Hydrogen in a spherical cavity with a harmonic potential and a Neumann wall: local-energy bounds

In atomic units, H = −½∇² − 1/r + 2r² acts in the 3D continuum region r < 1, with ∂ψ/∂r = 0 at r = 1. Bound E, the lowest level with ℓ = 0, from both sides. Levels are counted within that sector.

Bounds are rounded outwards (lower ones down, upper ones up). Gaps come from the printed numbers.

Put r = x and write the radial function as f(x). On 0 < x < 1,
  Hf = [−x f″ − 2f′ − (2 − 4x³)f]/(2x).
The boundary condition is f′(1) = 0. If f > 0 inside, E lies between the extremes of the local energy e = Hf/f (Barta). For e to stay finite, f needs f′(0) = −f(0) (the cusp).

Degree 2 allows:
  f = 2 − 2x + x²,
  f′ = −2 + 2x,
  f″ = 2,
  2x·Hf = −2x − 2x² + 8x³ − 8x⁴ + 4x⁵,
  e = (−1 − x + 4x² − 4x³ + 2x⁴)/(2 − 2x + x²).
Expand both polynomials in x^j(1 − x)^(4 − j):
j | numerator | denominator | ratio
0 | −1 | 2 | −0.500
1 | −5 | 6 | −0.833
2 | −5 | 7 | −0.714
3 | −3 | 4 | −0.750
4 | 0 | 1 | 0.000
The denominators are positive, so f has no other zero and e is a weighted mean of the ratios. Rows 1 and 4, rounded outwards, prove −0.834 ≤ E ≤ 0.000.

Degree 7 does better:
  f = 171 − 171x + 84x² − 27x³ + 38x⁴ − 20x⁵ + 3x⁶ + 2x⁷,
  f′ = −171 + 168x − 81x² + 152x³ − 100x⁴ + 18x⁵ + 14x⁶,
  f″ = 168 − 162x + 456x² − 400x³ + 90x⁴ + 84x⁵,
  2x·Hf = −162x + 156x² − 22x³ − 160x⁴ + 250x⁵ − 226x⁶ + 148x⁷ − 80x⁸ + 12x⁹ + 8x¹⁰,
  e = (−81 + 78x − 11x² − 80x³ + 125x⁴ − 113x⁵ + 74x⁶ − 40x⁷ + 6x⁸ + 4x⁹)/(171 − 171x + 84x² − 27x³ + 38x⁴ − 20x⁵ + 3x⁶ + 2x⁷).
Expand both polynomials in x^j(1 − x)^(9 − j):
j | numerator | denominator | ratio
0 | −81 | 171 | −0.47368
1 | −651 | 1368 | −0.47588
2 | −2303 | 4872 | −0.47270
3 | −4777 | 10137 | −0.47124
4 | −6424 | 13610 | −0.47201
5 | −5819 | 12281 | −0.47382
6 | −3549 | 7491 | −0.47377
7 | −1409 | 2998 | −0.46998
8 | −341 | 720 | −0.47361
9 | −38 | 80 | −0.47500
Rows 1 and 7, rounded outwards, prove −0.47588 ≤ E ≤ −0.46997. Subdivision sharpens that to −0.47500 ≤ E ≤ −0.47257, with e least at x = 1.

The next level in the sector is Δ ≈ 8.32 higher. Polynomials fitted to flatten e about a numerical solution's energy, checked exactly, give:
degree | lower | upper | gap/Δ | seconds
4 | −0.489 | −0.456 | 0.0040 | 0.007
6 | −0.4740 | −0.4721 | 2.3e-4 | 0.01
8 | −0.473145 | −0.473078 | 8.1e-6 | 0.01
10 | −0.47311256 | −0.47311168 | 1.1e-7 | 0.02

At E ≈ −0.4731 the eigenfunction's series begins 1 − x + 0.491x² − 0.161x³ + 0.239x⁴ − 0.154x⁵, and f/171 begins 1 − x + 0.491x² − 0.158x³ + 0.222x⁴ − 0.117x⁵. The printed f of degree 7 has ⟨r⟩ ≈ 0.6913, against 0.6914 for the eigenfunction (both uncertified). Its bounds are 2.9e-4 Δ apart, while its mean energy is only 2.3e-9 Δ above E (from unrounded values).

The sector's lowest level of H + g/r is concave in g, with slope ⟨1/r⟩. Local-energy bounds put it above −0.2999 at g = 0.1, above −0.6488 at g = −0.1 and below −0.4731 at g = 0. The two chords give 1.732 ≤ ⟨1/r⟩ ≤ 1.757.